The second gap of the optical superlattice 2.5 cos 4x + 2.5 cos 6x − 2 cos 8x

An atom on the infinite line has H = −d²/dx² + V with V = 2.5 cos 4x + 2.5 cos 6x − 2 cos 8x, of period π, in recoil units. Bound the gap between bands 2 and 3.

Bounds are rounded outwards (lower ones down, upper ones up). Percentages, and bounds on the gap for this V, come from the printed numbers.

V is even, so by Floquet theory gap n lies between the levels aₙ and bₙ that grow out of cos nx and sin nx. Here they are a₂ and b₂, of period π. Subdividing the period proves V ≥ v = −5.14, against −7 from the amplitudes alone.

a₂ is the second level among 1, cos 2x, cos 4x, …, where
V × 1 = 2.5 cos 4x + 2.5 cos 6x − 2 cos 8x
V cos 2x = 1.25 cos 2x + 1.25 cos 4x + 0.25 cos 6x + 1.25 cos 8x − cos 10x
V cos 4x = 1.25 + 1.25 cos 2x − cos 4x + 1.25 cos 8x + 1.25 cos 10x − cos 12x
Twice the mean of f(H − E)g, for f and g up to cos 4x, is the matrix

  [−2E, 0, 2.5]
  [0, 5.25 − E, 1.25]
  [2.5, 1.25, 15 − E]

At E = 5.102 its pivots in Gaussian elimination (exact in sign) are −10.2, 0.148 and −0.0469. As two are negative, min–max gives a₂ < 5.102. On the omitted waves H − E ≥ q² + v − E, where q ≥ 6 is the wave number. So the Schur complement is at least the matrix minus Σ uuᵀ/(q² + v − E), with u each wave's column of couplings. For the lower bound take E = 5.061:

omitted | u | denominator
cos 6x | (2.5, 0.25, 0) | 36 − 5.14 − 5.061 = 25.799
cos 8x | (−2, 1.25, 1.25) | 64 − 5.14 − 5.061 = 53.799
cos 10x | (0, −1, 1.25) | 100 − 5.14 − 5.061 = 89.799
cos 12x | (0, 0, −1) | 144 − 5.14 − 5.061 = 133.799

The entries that change are
(1, 1): −10.122 − 6.25/25.799 − 4/53.799 ≈ −10.4386083
(1, 2): 0 − 0.625/25.799 + 2.5/53.799 ≈ 0.0222435
(1, 3): 2.5 + 2.5/53.799 ≈ 2.5464693
(2, 2): 0.189 − 0.0625/25.799 − 1.5625/53.799 − 1/89.799 ≈ 0.1463982
(2, 3): 1.25 − 1.5625/53.799 + 1.25/89.799 ≈ 1.2348767
(3, 3): 9.939 − 1.5625/53.799 − 1.5625/89.799 − 1/133.799 ≈ 9.8850828

The pivots become −10.4, 0.146 and 0.00169. As only one is negative, a₂ ≥ 5.061.

b₂ is the lowest level among sin 2x, sin 4x, sin 6x, …, where
V sin 2x = −1.25 sin 2x − 1.25 sin 4x + 2.25 sin 6x + 1.25 sin 8x − sin 10x
V sin 4x = −1.25 sin 2x + sin 4x + 1.25 sin 8x + 1.25 sin 10x − sin 12x
V sin 6x = 2.25 sin 2x + 1.25 sin 10x + 1.25 sin 12x − sin 14x
Up to sin 6x the matrix is

  [2.75 − E, −1.25, 2.25]
  [−1.25, 17 − E, 0]
  [2.25, 0, 36 − E]

At E = 2.492 its pivots are 0.258, 8.45 and −0.174. As one is negative, b₂ < 2.492. For the lower bound take E = 2.448:

omitted | u | denominator
sin 8x | (1.25, 1.25, 0) | 64 − 5.14 − 2.448 = 56.412
sin 10x | (−1, 1.25, 1.25) | 100 − 5.14 − 2.448 = 92.412
sin 12x | (0, −1, 1.25) | 144 − 5.14 − 2.448 = 136.412
sin 14x | (0, 0, −1) | 196 − 5.14 − 2.448 = 188.412

The entries that change are
(1, 1): 0.302 − 1.5625/56.412 − 1/92.412 ≈ 0.26348
(1, 2): −1.25 − 1.5625/56.412 + 1.25/92.412 ≈ −1.26417
(1, 3): 2.25 + 1.25/92.412 ≈ 2.26353
(2, 2): 14.552 − 1.5625/56.412 − 1.5625/92.412 − 1/136.412 ≈ 14.50006
(2, 3): 0 − 1.5625/92.412 + 1.25/136.412 ≈ −0.00774
(3, 3): 33.552 − 1.5625/92.412 − 1.5625/136.412 − 1/188.412 ≈ 33.51833

The pivots become 0.263, 8.43 and 0.109. As none is negative, b₂ ≥ 2.448.

So 2.569 ≤ a₂ − b₂ ≤ 2.654. With other numbers of waves in each sector:

waves | b₂ | a₂ | uncertainty/gap | time
2 | [2.42, 2.65] | [4.96, 5.26] | 20% | 2 ms
3 | [2.448, 2.492] | [5.061, 5.102] | 3.3% | 2 ms
4 | [2.451, 2.462] | [5.061, 5.101] | 2.0% | 2 ms
5 | [2.45165, 2.45197] | [5.063, 5.078] | 0.59% | 2 ms
6 | [2.451667, 2.451688] | [5.064008, 5.064068] | 0.0031% | 3 ms
7 | [2.4516677, 2.4516733] | [5.0640106, 5.0640159] | 0.00042% | 3 ms

The gap therefore lies in [2.6123373, 2.6123482].

Perturbatively, a₂ − b₂ is about twice the amplitude for scattering from wave number −2 to 2. Keeping only forward steps:
−2 → 2: 1.25
Twice that is about 2.50, which is 0.957 times the true value.

Changing one amplitude:

amplitude of cos 8x | a₂ − b₂
2 | [2.37, 2.38]
0 | [2.49, 2.50]
−1 | [2.55, 2.56]
−2 | [2.61, 2.62]
−4 | [2.72, 2.73]
−6 | [2.83, 2.84]